A lower bound from overlapping impurity models for an acyclic C₁₃H₁₅ cation in the Hubbard model

The neutral parent is C₁₃H₁₅, with the SMILES [CH2]C(C=CC=CC(=C)C=C)=CC=C. Its 13 carbons, numbered in that order, have one π orbital each, and the 12 bonds are 1–2–…–8, 9–10, 11–12–13, 2–11 and 7–9. The Hamiltonian is H = −t Σ hᵢⱼ + U Σ nᵢ↑nᵢ↓, where hᵢⱼ = Σσ (c†ᵢσ cⱼσ + h.c.) hops along a bond. Here t = 1 and U = 2, so energies are in units of t.

We bound E₀, the lowest energy of this finite lattice model with 12 π electrons, by writing H as small impurity models plus free electrons.

Bounds are rounded outwards (lower ones down, upper ones up). Gaps and their percentages come from the printed numbers.

The Hückel levels are ±2.058, ±1.920, ±1.460, ±1.123, ±0.744, ±0.359 and 0, so 12 free electrons close a shell below a gap of 0.359. The best determinant found, with Sᶻ = 1, gives −9.879 and a matrix-product state of bond dimension 320 gives E₀ ≤ −10.753. The difference, 0.874, serves as the correlation energy.

Let P be the spin-summed density matrix of free electrons at a temperature τ. For τ = 0.5, the best of seven tried for single atoms, the chemical potential is −0.19 and the occupations, each rounded from its full value, are 1.95, 1.94, 1.85, 1.73, 1.51, 1.17, 0.81, 0.50, 0.27, 0.14, 0.07, 0.03 and 0.02. In P, atom i is tied to just one other orbital, its bath fᵢ ∝ Σ Pᵢⱼcⱼ over j ≠ i. Since 2n↑n↓ = (n − 1)² + (n − 1), we take from H, for each atom, the two-orbital piece (nᵢ − 1)² − vΣσ(c†ᵢσfᵢσ + h.c.) + a(nᵢ − 1) + b(Σσ f†ᵢσfᵢσ − 1), with fᵢ normalized. What remains has no interaction, and the lowest energies of all the parts add up to a lower bound, although the fᵢ overlap. A piece's lowest energy is taken over all electron numbers. Below, fᵢ is row i of 100P, rounded and without its smallest entries; v, a and b are tuned; and the slack is the piece's mean in the trial state less its bound.

atom | fᵢ ∝ | v | a | b | energy ≥ | slack
1 | 57c₂ − 9c₄ − 9c₁₂ + 4c₃ + 4c₁₁ | 0.25 | 0.54 | 0.14 | −0.2306 | 0.099
2 | 57c₁ + 48c₃ + 48c₁₁ − 9c₁₃ − 7c₅ + 3c₄ | 0.71 | 0.4 | 0.24 | −1.0098 | 0.066
3 | 57c₄ + 48c₂ − 10c₆ − 7c₁₂ + 4c₁ + 4c₅ + 3c₁₁ | 0.42 | 0.46 | 0.23 | −0.4864 | 0.119
4 | 57c₃ + 55c₅ − 9c₁ − 7c₇ − 7c₁₁ + 4c₆ + 3c₂ | 0.5 | 0.46 | 0.26 | −0.6249 | 0.076
5 | 57c₆ + 55c₄ − 10c₈ − 7c₂ − 7c₉ + 4c₃ + 3c₇ | 0.48 | 0.51 | 0.31 | −0.5893 | 0.091
6 | 57c₅ + 48c₇ − 10c₃ − 9c₁₀ + 4c₄ + 4c₈ | 0.44 | 0.5 | 0.22 | −0.5254 | 0.102
7 | 58c₈ + 48c₆ + 46c₉ − 7c₄ + 4c₁₀ + 3c₅ | 0.61 | 0.32 | 0.21 | −0.8206 | 0.080
8 | 58c₇ − 11c₁₀ − 10c₅ + 4c₆ + 4c₉ | 0.27 | 0.47 | 0.15 | −0.2498 | 0.095
9 | 67c₁₀ + 46c₇ − 7c₅ + 4c₈ | 0.56 | 0.3 | 0.18 | −0.7291 | 0.051
10 | 67c₉ − 11c₈ − 9c₆ + 4c₇ | 0.37 | 0.47 | 0.26 | −0.4063 | 0.052
11 | 55c₁₂ + 48c₂ − 7c₄ + 6c₁₃ + 4c₁ + 3c₃ | 0.35 | 0.53 | 0.17 | −0.3808 | 0.114
12 | 64c₁₃ + 55c₁₁ − 9c₁ − 7c₃ | 0.74 | 0.37 | 0.19 | −1.0676 | 0.048
13 | 64c₁₂ − 9c₂ + 6c₁₁ | 0.3 | 0.51 | 0.18 | −0.2969 | 0.081

The 13 pieces add up to at least −7.4175. H's one-body matrix less theirs has eigenvalues e = −1.622, −1.407, −1.067, −0.774, −0.652, −0.591 (twice), −0.589, −0.587, −0.563, −0.401, 0.035 and 0.232, and the remainder is Σ e(n − 1) over those orbitals, plus (U/2)(12 − 13) = −1. With 12 electrons Σ e(n − 1) is at least −3.650, so E₀ ≥ −1 − 3.65 − 7.4175 = −12.0675. The 13 pieces' slacks add up to 1.074, which is 82% of the 1.3145 between this and the upper bound. The pieces take so much hopping that the gap at the Fermi level shrinks from 0.359 to almost nothing in the remainder.

With P unrounded, τ sets how far the baths reach. A piece can also be a bond with its baths (orthogonalized to it and each other), any one-body terms and tuned shares of U. Each bound is found and verified in about 0.2 s for atoms and 0.9 s for bonds, and gaps are shares of the correlation energy.

τ | neighbours' share of Σ Pᵢⱼ², i ≠ j | E₀ ≥ from 13 atoms | gap | E₀ ≥ from 12 bonds | gap
0.1 | 87% | −12.304 | 177% | −11.277 | 60%
0.2 | 91% | −12.189 | 164% | −11.303 | 63%
0.3 | 94% | −12.107 | 155% | −11.289 | 61%
0.5 | 97% | −12.051 | 149% | −11.222 | 54%
0.7 | 99% | −12.100 | 154% | −11.193 | 50%
1 | 99% | −12.191 | 165% | −11.221 | 54%
2 | 99.9% | −12.320 | 179% | −11.299 | 62%

At τ = 0.7, the 13 connected triples with their baths (up to six orbitals, 34 s) give E₀ ≥ −10.992, a gap of 27%. Without baths, the bounds and gaps are −15.331 (524%) for atoms, −13.458 (309%) for bonds, −12.093 (153%) for triples and −11.323 (65%) for connected sets of four. At best, −10.992 ≤ E₀ ≤ −10.753. At other U, the best of those temperatures give:

U | best determinant | E₀ ≤ | τ | E₀ ≥ from atoms | gap | τ | E₀ ≥ from bonds | gap
0.5 | −13.916 | −13.983 | 0.1 | −14.162 | 267% | 0.1 | −14.032 | 73%
1 | −12.506 | −12.775 | 0.1 | −13.332 | 207% | 0.1 | −12.925 | 56%
4 | −6.425 | −8.020 | 1 | −10.224 | 138% | 1 | −8.867 | 53%
8 | −3.979 | −5.506 | 2 | −8.413 | 190% | 2 | −6.805 | 85%